Delsarte–Yudin bounds for 51 pure states on ℂP² with the Gaussian core exp(−5r²)

N = 51 pure states of a system with 3 levels act as classical particles. Unit vectors x and y have the distance r = √(1 − |⟨x,y⟩|²). The energy E sums exp(−5r²) over all 1275 pairs, and E₀ is its minimum.

Bounds are rounded outwards (lower ones down, upper ones up). Gaps come from the printed bounds.

With t = |⟨x,y⟩|², a pair has f(t) = exp(5t − 5). The zonal polynomials of ℂP² are P₁ = (3t − 1)/2, P₂ = (10t² − 8t + 1)/3, P₃ = (35t³ − 45t² + 15t − 1)/4, P₄ = (126t⁴ − 224t³ + 126t² − 24t + 1)/5, P₅ = (462t⁵ − 1050t⁴ + 840t³ − 280t² + 35t − 1)/6, … By the addition theorem, each structure factor S_k = 1 + (2/51) Σ_pairs P_k(t) is a sum of squares. For h = Σ c_k P_k,
E = 1300.5 c₀ − 25.5 h(1) + Σ_pairs (f − h) + 25.5 Σ_(k≥1) c_k S_k,
so E₀ ≥ 1300.5 c₀ − 25.5 h(1) if h ≤ f and c₁, c₂, … ≥ 0.

Where should h touch f? The uniform moments are ⟨t^j⟩ = 1/3, 1/6, 1/10, 1/15, 1/21, … If S₁ to S_m vanished, a particle's 50 partners would have Σ t^j = 51⟨t^j⟩ − 1 = 16, 15/2, 41/10, 12/5, 10/7, … up to j = m. Rule m, the Gauss or Radau quadrature for these sums, puts w partners at each root t of a polynomial. As f's derivatives are nonnegative, its Hermite interpolant there is an h ≤ f. Each has c_k ≥ 0, and proves E₀ ≥ 25.5 Σ w f. The last column is the rule's own 1 + Σ w P_(m+1)(t), which no real configuration can make negative. All entries are calculated from the unrounded t and w.
m | polynomial | t (w) | f(t) | lower bound | S_(m+1)
1 | 25t − 8 | 8/25 (50) | 0.03337 | 42.5 | −7.9
2 | t(32t − 15) | 0 (15.87), 15/32 (34.13) | 0.006738, 0.07021 | 63.8 | −5.1
3 | 140t² − 100t + 11 | 0.136 (29.2), 0.578 (20.8) | 0.01329, 0.1215 | 74.35 | −1.5
4 | t(55t² − 45t + 7) | 0 (6.07), 0.209 (26.89), 0.609 (17.04) | 0.006738, 0.01915, 0.1418 | 75.783 | 1.0
At m = 5, 175t³ − 105t² − 5t + 3 has a root outside (0, 1). Rule 4 has S₆ = 3.9, S₇ = −1.4, S₈ = 1.0, S₉ = 1.1, S₁₀ = 1.4.

For an explicit h of degree 4, round the nodes to 0, 0.2, 0.2, 0.6, 0.6 (doubled where h is tangent). Calculated unrounded and shown to 6 decimals, f's divided differences are
order 0: 0.006738, 0.018316, 0.018316, 0.135335, 0.135335
order 1: 0.057888, 0.091578, 0.292549, 0.676676
order 2: 0.168449, 0.502427, 0.960318
order 3: 0.556631, 1.144727
order 4: 0.980161
h = 0.006738 + 0.057888t + 0.168449t(t − 0.2) + 0.556631t(t − 0.2)² + 0.980161t(t − 0.2)²(t − 0.6)
= 0.006738 + 0.02294t + 0.220241t² − 0.42353t³ + 0.980161t⁴
= 0.074083 + 0.262059 P₁ + 0.280773 P₂ + 0.15074 P₃ + 0.038895 P₄.
Here f − h = t(t − 0.2)²(t − 0.6)² f⁽⁵⁾(ξ)/120 ≥ 0, h(1) = 0.80655 and E₀ ≥ 75.77.

Rule 4 violates S₇ ≥ 0. Linear programs go further, with h ≤ f proved in interval arithmetic.
degree | k > 4 held at S_k ≈ 0 | nearest shells t (w) with w ≥ 0.01, uncertified | lower bound | next S_k ≤ −0.002 (k ≤ 18) | seconds
7 | 7 | 0.03 (8.98), 0.229 (24.47), 0.613 (16.55) | 75.849 | S₈ = −0.33 | 0.06
8 | 7, 8 | 0.073 (7.88), 0.239 (22.44), 0.614 (16.38) | 75.864 | – | 0.06

The best of 1000 numerical descents has, numerically, 17 kinds of site, with t from 0.001 to 0.696. Its verified energy gives 75.864 ≤ E₀ ≤ 76.095. Random positions average 97.88, so the correlation energy (the amount that the upper bound saves) is 21.79. Relative to the correlation energy, the gap is 154% at degree 1, 56% at 2, 8.0% at 3, 1.4% at 4, 1.1% at 7 and 1.1% at 8.

Of the remaining gap of 0.231, Σ (f − h) supplies 50.7% (all shares are uncertified, and from unrounded values). Here the trial's pairs are assigned to the relaxed optimum's nearest shell in t:
r | partners, relaxed | partners, trial | share of gap
0.621 | 16.4 | 16.47 | 40.0%
0.872 | 22.4 | 20.12 | 10.0%
0.963 | 7.88 | 9.88 | 0.5%
1.000 | 3.29 | 3.53 | 0.2%
The S_k supply 49.3%. Forbidding P_k at degree 8 adds the last column to the relative gap. A 0 means zero within the solvers' tolerance.
k | c_k | relaxed S_k | trial S_k | share of gap | loss
1 | 0.263 | 0 | 4.5×10⁻⁵ | 0.1% | 285%
2 | 0.282 | 0 | 0.00046 | 1.4% | 131%
3 | 0.152 | 0 | 0.0025 | 4.2% | 52%
4 | 0.0403 | 0 | 0.021 | 9.3% | 5.4%
5 | 0 | 1.3 | 1.8 | 0% | 0
6 | 0 | 3.0 | 1.9 | 0% | 0
7 | 0.00390 | 0 | 0.50 | 21.7% | 0.37%
8 | 0.00197 | 0 | 0.58 | 12.6% | 0.067%

No slack term can exceed the gap, so a ground state has S₁ ≤ 0.231/(25.5c₁) ≤ 0.035.